Cutting a C₂₂H₁₂ hydrocarbon with two pentagons and four hexagons into fragments: lower bounds in the Hubbard model

The molecule is C₂₂H₁₂, with the SMILES C1=CC2=CC=C3C4=CC=CC5=CC6=CC=CC(=C3C2=C1)C6=C54. Its 22 carbons, numbered in that order, have one π orbital each, and the 27 bonds are 1–2–…–20, 21–22, 1–20, 3–19, 6–18, 7–22, 11–22, 13–21 and 17–21. The Hamiltonian is H = −Σ tᵢⱼhᵢⱼ + U Σ nᵢ↑nᵢ↓, where hᵢⱼ = Σσ (c†ᵢσ cⱼσ + h.c.) hops along a bond. The hopping tᵢⱼ is 1.1 on 21–22, 0.9 on 3–19, 6–18, 7–22, 11–22, 13–21 and 17–21, and 1 on the other bonds, with U = 2.

We bound E₀, the lowest energy of this finite lattice model with 22 π electrons, using interacting pieces of at most six atoms.

Bounds are rounded outwards (lower ones down, upper ones up), unless marked “about”. Gaps and percentages come from the printed numbers.

From above, the best determinant found, which breaks spin symmetry with |n↑ − n↓| up to 0.47, gives −19.304 and a matrix-product state of bond dimension 300 gives E₀ ≤ −20.550, with a hopping energy of −28.7. For a lower bound, put xᵢ = nᵢ − 1 and qᵢ = xᵢ²/2. Since Σxᵢ = 0, the on-site terms equal 2Σqᵢ, and any multiple μΣxᵢ can be subtracted. If H is cut into pieces, E₀ is at least the sum of their lowest eigenvalues, each taken over all electron numbers N and spins S (Anderson's bound).

Start with the stars (an atom and its neighbours). Each term is shared equally among those of the 22 pieces that contain it. Here μ = 0. Like pieces share a row.

piece | how many | N, S | energy ≥
−(1/2)(h₁₂ + h₂₃) + (2/3)(q₁ + q₂) + (1/2)q₃ | 8 | 3, 1/2 | −1.0743
−(1/2)(h₁₂ + h₁,₂₀) + (2/3)(q₁ + q₂ + q₂₀) | 3 | 3, 1/2 | −1.0513
−0.5(h₂₃ + h₃₄) − 0.45h₃,₁₉ + (2/3)(q₂ + q₄) + 0.5(q₃ + q₁₉) | 3 | 4, 1 | −1.3312
−0.45h₃,₁₉ − 0.5(h₁₈,₁₉ + h₁₉,₂₀) + 0.5(q₃ + q₁₈ + q₁₉) + (2/3)q₂₀ | 4 | 4, 1 | −1.3506
−0.45h₆,₁₈ − 0.5(h₁₇,₁₈ + h₁₈,₁₉) + 0.5(q₆ + q₁₇ + q₁₈ + q₁₉) | 1 | 4, 1 | −1.3697
−0.45(h₇,₂₂ + h₁₁,₂₂) − 0.55h₂₁,₂₂ + 0.5(q₇ + q₁₁ + q₂₁ + q₂₂) | 2 | 4, 1 | −1.3769
−(1/2)(h₁₁,₁₂ + h₁₂,₁₃) + (1/2)(q₁₁ + q₁₃) + (2/3)q₁₂ | 1 | 3, 1/2 | −1.0971

So E₀ ≥ −8×1.0743 − 3×1.0513 − 3×1.3312 − 4×1.3506 − 1.3697 − 2×1.3769 − 1.0971 = −26.3649. The pieces' ground states disagree: ⟨h₅₆⟩ is 1.13 in {5, 6, 7, 18} but 1.41 in {4, 5, 6} (the trial state has 1.18), and ⟨q₇⟩ is 0.098 in {7, 11, 21, 22} but 0.219 in {6, 7, 8, 22} (the trial state has 0.195). Moving a little of a term to the piece where it contributes the higher energy raises the sum.

The next table tunes the shares, then adds a free-electron piece that spans the whole graph (its minimum is −Σ|one-electron levels|), and then lets overlapping pieces trade terms Sᵢ·Sⱼ, xᵢxⱼ and longer hops that cancel in the sum. Each entry has its own tuned μ.

pieces | how many | atoms in each | equal | tuned | free piece | trades | gap/hopping energy | seconds
bonds | 27 | 2 | −43.16 | −43.13 | −27.78 | −27.78 | 25% | 5.8
stars | 22 | 3–4 | −26.37 | −24.33 | −23.92 | −23.75 | 11% | 9.2
connected triples | 42 | 3 | −29.64 | −28.08 | −25.00 | −24.81 | 15% | 19
pentagons and hexagons | 6 | 5–6 | −25.82 | −25.31 | −23.50 | −23.27 | 9.5% | 21
bonds with all their neighbours | 27 | 4–6 | −26.52 | −23.80 | −23.40 | −21.85 | 4.5% | 170

For the bonds with all their neighbours, the three steps remove 46%, 7% and 26% of the equal shares' gap. Without the free piece, the tuned bonds do worse than simply dropping U, which gives about −30.27.

Here is a whole certificate on the pentagons and hexagons, with the shares from the column “free piece” rounded. Here μ = −0.1. A piece's slack is its mean in the trial state less its bound.

piece | copies | N, S | energy ≥ | slack
−0.9(h₁₂ + h₁,₂₀) − 0.6(h₂₃ + h₃,₁₉) − 0.7h₁₉,₂₀ + 2(q₁ + q₂ + q₂₀) + 1.4q₃ + 2.2q₁₉ + 0.1(x₂ + x₃ + x₂₀) | 1 | 5, 1/2 | −2.597 | 0.333
−0.5h₃₄ − 0.7h₄₅ − 0.6h₅₆ − 0.4h₆,₁₈ − 0.2h₁₈,₁₉ + 0.6q₃ + 2(q₄ + q₅ + q₆) + 1.9q₁₈ − 0.2q₁₉ + 0.1(x₄ + x₅ + x₆ + x₁₈) | 1 | 6, 0 | −1.700 | 0.501
−0.1(h₆₇ + h₁₇,₁₈) − 0.3(h₇,₂₂ + h₂₁,₂₂) − 0.2h₁₇,₂₁ + q₇ + 0.7q₁₇ + 0.1q₁₈ + 0.9(q₂₁ + q₂₂) | 1 | 6, 0 | −0.669 | 0.360
−0.5h₇₈ − 0.1h₇,₂₂ − 0.9(h₈₉ + h₉,₁₀) − 0.6h₁₀,₁₁ + q₇ + 2(q₈ + q₉ + q₁₀) + 0.9q₁₁ − 0.1q₂₂ + 0.1(x₈ + x₁₀) | 1 | 6, 0 | −2.447 | 0.277
−0.5(h₁₁,₁₂ + h₁₂,₁₃) − 0.4(h₁₁,₂₂ + h₁₃,₂₁ + h₂₁,₂₂) + 1.1(q₁₁ + q₁₃) + 2q₁₂ + 1.2(q₂₁ + q₂₂) | 1 | 6, 0 | −1.411 | 0.462
−0.6h₁₃,₁₄ − 0.9(h₁₄,₁₅ + h₁₅,₁₆) − 0.5h₁₆,₁₇ − 0.1h₁₇,₂₁ + 0.9q₁₃ + 2(q₁₄ + q₁₅ + q₁₆) + 1.3q₁₇ − 0.1q₂₁ + 0.1(x₁₄ + x₁₆) | 1 | 5, 1/2 | −2.415 | 0.317
−0.1(h₁₂ + h₁,₂₀ + h₈₉ + h₉,₁₀ + h₁₄,₁₅ + h₁₅,₁₆) − 0.4(h₂₃ + h₅₆ + h₁₀,₁₁ + h₁₃,₁₄ + h₂₁,₂₂) − 0.5(h₃₄ + h₆,₁₈ + h₇₈ + h₇,₂₂ + h₁₁,₁₂ + h₁₁,₂₂ + h₁₂,₁₃ + h₁₃,₂₁ + h₁₆,₁₇) − 0.3(h₃,₁₉ + h₄₅ + h₁₉,₂₀) − 0.9(h₆₇ + h₁₇,₁₈) − 0.6h₁₇,₂₁ − 0.8h₁₈,₁₉ + 0.1(x₁ + x₇ + x₉ + x₁₁ + x₁₂ + x₁₃ + x₁₅ + x₁₇ + x₁₉ + x₂₁ + x₂₂) | 1 | free | −12.485 | 0.923

So E₀ ≥ −2.597 − 1.700 − 0.669 − 2.447 − 1.411 − 2.415 − 12.485 = −23.724. The slacks add up to 3.173, which is this certificate's gap up to rounding, and 29% of that lies in the free piece. The best entry in the table of all the cuts gives −21.85 ≤ E₀ ≤ −20.550.